Choosing moments to bound the energy of 2,3-naphthoquinodimethane in the Hubbard model

The molecule is C₁₂H₁₀, with the SMILES C=C1C=C2C=CC=CC2=CC1=C. Its 12 carbons, numbered in that order, have one π orbital each, and the 13 bonds are 1–2–…–12, 2–11 and 4–9. The Hamiltonian is H = −t Σ hᵢⱼ + U Σ nᵢ↑nᵢ↓, where hᵢⱼ = Σσ (c†ᵢσ cⱼσ + h.c.) hops along a bond. Here t = 1 and U = 8, so energies are in units of t.

E₀ is the lowest energy of this finite lattice model with 12 π electrons. Which of 11 families of constraints raise a lower bound on it most cheaply?

Bounds are rounded outwards (lower ones down, upper ones up), and in the table of candidates, shares between 1.5% and 2% are rounded down. Unless stated otherwise, gaps and percentages come from the printed numbers.

The Hückel levels are ±2.370, ±1.843, ±1.370, ±1.169, ±0.843 and ±0.169, so 12 free electrons close a shell below a gap of 0.338, at a total of −15.53. With the interaction, the best determinant found, which breaks spin symmetry with |n↑ − n↓| up to 0.97, gives E₀ ≤ −3.1817, and a Lanczos vector of spin 0 over 853,776 determinants gives E₀ ≤ −4.1246. Their difference, 0.9429, serves as the correlation energy.

A ground state makes the matrix ⟨A†B⟩ positive semidefinite for A, B in any list of operators, and has ⟨A†(Σnᵢ − 12)⟩ = 0, so the least ⟨H⟩ under these conditions is a lower bound. The first list has 1, cᵢσ, nᵢ, nᵢ↑nᵢ↓, cᵢ↑cᵢ↓, the spins Sᵢ and their adjoints. Averaging over spin rotations, particle–hole conjugation and the symmetry (1↔12, 2↔11, 3↔10, 4↔9, 5↔8, 6↔7) leaves 171 unknown moments, and the bound is −15.5316, which up to rounding is no better than dropping the interaction. No state has the optimal moments found. They make atom 2 empty, single and double with probabilities p₀ = 0.000, p₁ = 1.000 and p₂ = 0.000, for which Cauchy–Schwarz limits √(⟨h₁₂⟩² + ⟨h₂₃⟩² + ⟨h₂,₁₁⟩²) to √(8p₁)(√p₀ + √p₂) = 0.00, yet they have √(1.504² + 1.030² + 0.752²) = 1.97.

At atom 2 the equations of motion are
  [c₂↑, H] = −c₁↑ − c₃↑ − c₁₁↑ + 8n₂↓c₂↑,
  [n₂↓c₂↑, H] = 8n₂↓c₂↑ − (n₂↓c₁↑ − S⁻₂c₁↓ + c†₁↓c₂↑c₂↓) − (n₂↓c₃↑ − S⁻₂c₃↓ + c†₃↓c₂↑c₂↓) − (n₂↓c₁₁↑ − S⁻₂c₁₁↓ + c†₁₁↓c₂↑c₂↓).
They suggest some of these 11 candidates, each taken together with adjoints, spin-rotated images and i ↔ j:
- Hubbard operators: nᵢ↓cᵢ↑ on the 12 atoms
- singlet pairs: cᵢ↑cⱼ↓ − cᵢ↓cⱼ↑ on the 13 bonds
- triplet pairs: cᵢ↑cⱼ↑ on the 13 bonds
- spin-dressed electrons: Sᶻᵢcⱼ↑ + S⁻ᵢcⱼ↓ on the 13 bonds
- charge-dressed electrons: nᵢcⱼ↑ on the 13 bonds
- pair-dressed holes: c†ⱼ↓cᵢ↑cᵢ↓ on the 13 bonds
- assisted hops: Σσ (nᵢ,−σ − ½)c†ᵢσ cⱼσ on the 13 bonds
- distant spin dressings: Sᶻᵢcₖ↑ + S⁻ᵢcₖ↓ on the 18 pairs i, k two bonds apart
- distant charge dressings: nᵢcₖ↑ on the 18 pairs i, k two bonds apart
- two-site density matrices: ρ ⪰ 0 on the 13 bonds
- stationarity conditions: ⟨[H, A†B]⟩ = 0, true of any eigenstate, for A and B of the form cᵢ↑ or nᵢ↓cᵢ↑

Each round tries every candidate left. The table gives the share of the remaining gap that it closes, and in brackets the moments that it adds. Of those that close at least 2% and a third of the round's largest share, the best per added moment is kept. A row ends when its family is kept. We stop after six rounds. Figures for sets whose bounds aren't printed use unrounded values.

candidate | round 1 | round 2 | round 3 | round 4 | round 5 | round 6
Hubbard operators | 88% (51) | 79% (43)
singlet pairs | 66% (43) | 48% (43) | 0% (43) | 0% (43) | 0% (43) | 0% (34)
triplet pairs | 0% (43) | 0% (43) | 0% (43) | 0% (43) | 0% (43) | 0% (34)
spin-dressed electrons | 0% (147) | 41% (139) | 54% (204)
charge-dressed electrons | 79% (147) | 64% (139) | 19% (204) | 2% (324) | 3% (476)
pair-dressed holes | 58% (130) | 26% (130) | 6% (195) | 1% (333) | 3% (485) | 15% (596)
assisted hops | 58% (442) | 51% (434) | 0% (434) | 0% (434) | 0% (434) | 0.2% (389)
distant spin dressings | 0% (241) | 27% (241) | 19% (331) | 54% (529)
distant charge dressings | 0% (241) | 3% (241) | 1% (331) | 1% (524) | 1.5% (848) | 9% (836)
two-site density matrices | 44% (8)
stationarity conditions | 0% (66) | 0% (66) | 0.2% (47) | 1% (47) | 0.4% (47) | 0.2% (47)

round | added | moments | largest block | seconds for the kept set | E₀ ≥ | gap/correlation energy
1 | two-site density matrices | 179 | 7 | 0.2 | −10.4987 | 676%
2 | Hubbard operators | 222 | 12 | 0.2 | −5.4799 | 144%
3 | spin-dressed electrons | 426 | 25 | 0.5 | −4.7528 | 67%
4 | distant spin dressings | 955 | 43 | 1.5 | −4.4163 | 31%
5 | charge-dressed electrons | 1431 | 56 | 4.1 | −4.4067 | 30%
6 | pair-dressed holes | 2027 | 69 | 6.2 | −4.3648 | 25%

The spin-dressed electrons work together with the two-site density matrices: they raise the bound by under 0.001 in round 1, but by 2.638 in round 2. Once the Hubbard operators are in, the gain from charge-dressed electrons falls from 4.077 to 0.264. Leaving one family out of the final set multiplies its gap by 1.00 (two-site density matrices), 5.3 (Hubbard operators), 2.9 (spin-dressed electrons), 2.3 (distant spin dressings), 1.18 (charge-dressed electrons) and 1.17 (pair-dressed holes).

Here are some uncertified moments of the optima found, beside the symmetry-averaged trial state's. Some spin correlations are left out.

moment | round 1 | round 2 | round 6 | trial state
⟨n₁↑n₁↓⟩ | 0.044 | 0.021 | 0.022 | 0.023
⟨n₂↑n₂↓⟩ | 0.044 | 0.056 | 0.051 | 0.049
⟨n₃↑n₃↓⟩ | 0.044 | 0.038 | 0.039 | 0.036
⟨n₄↑n₄↓⟩ | 0.044 | 0.055 | 0.052 | 0.049
⟨n₅↑n₅↓⟩ | 0.046 | 0.040 | 0.040 | 0.037
⟨h₁₂⟩ | 1.129 | 0.774 | 0.687 | 0.728
⟨h₂₃⟩ | 1.129 | 0.721 | 0.612 | 0.529
⟨h₂,₁₁⟩ | 1.129 | 0.659 | 0.482 | 0.450
⟨h₃₄⟩ | 1.129 | 0.726 | 0.681 | 0.648
⟨h₄₅⟩ | 1.133 | 0.721 | 0.602 | 0.535
⟨S₁·S₂⟩ | – | – | −0.466 | −0.512
⟨S₂·S₃⟩ | – | – | −0.347 | −0.293
⟨S₂·S₁₁⟩ | – | – | −0.204 | −0.209
⟨S₃·S₄⟩ | – | – | −0.419 | −0.414

The mean occupations per one-electron orbital, each rounded on its own, are:

level | round 1 | round 2 | round 6 | trial state
−2.370 | 1.978 | 1.764 | 1.631 | 1.622
−1.843 | 1.883 | 1.678 | 1.569 | 1.545
−1.370 | 1.977 | 1.565 | 1.517 | 1.470
−1.169 | 1.981 | 1.505 | 1.452 | 1.411
−0.843 | 1.942 | 1.389 | 1.387 | 1.351
−0.169 | 1.924 | 1.084 | 1.113 | 1.121
0.169 | 0.076 | 0.916 | 0.887 | 0.880
0.843 | 0.058 | 0.611 | 0.613 | 0.649
1.169 | 0.019 | 0.495 | 0.548 | 0.589
1.370 | 0.023 | 0.435 | 0.483 | 0.530
1.843 | 0.117 | 0.322 | 0.431 | 0.455
2.370 | 0.022 | 0.236 | 0.369 | 0.378

With the multipliers checked in interval arithmetic, the families kept give −4.3648 ≤ E₀ ≤ −4.1246. For other values of U, here is the bracket with the first list and Hubbard operators, and the share of it that one more family closes.

U | 1 | 2 | 4 | 16
E₀ ≤ | −12.784 | −10.518 | −7.250 | −2.145
E₀ ≥ | −13.028 | −11.142 | −8.454 | −3.082
singlet pairs | 0% | 0% | 0% | 0%
triplet pairs | 0% | 0% | 0% | 0%
spin-dressed electrons | 49% | 53% | 53% | 57%
charge-dressed electrons | 15% | 16% | 19% | 16%
pair-dressed holes | 9% | 8% | 6% | 2%
assisted hops | 0% | 0% | 0% | 0%
distant spin dressings | 47% | 38% | 27% | 10%
distant charge dressings | 16% | 9% | 3% | 0.1%
two-site density matrices | 0% | 0% | 0% | 0%
stationarity conditions | 0% | 0% | 0% | 0%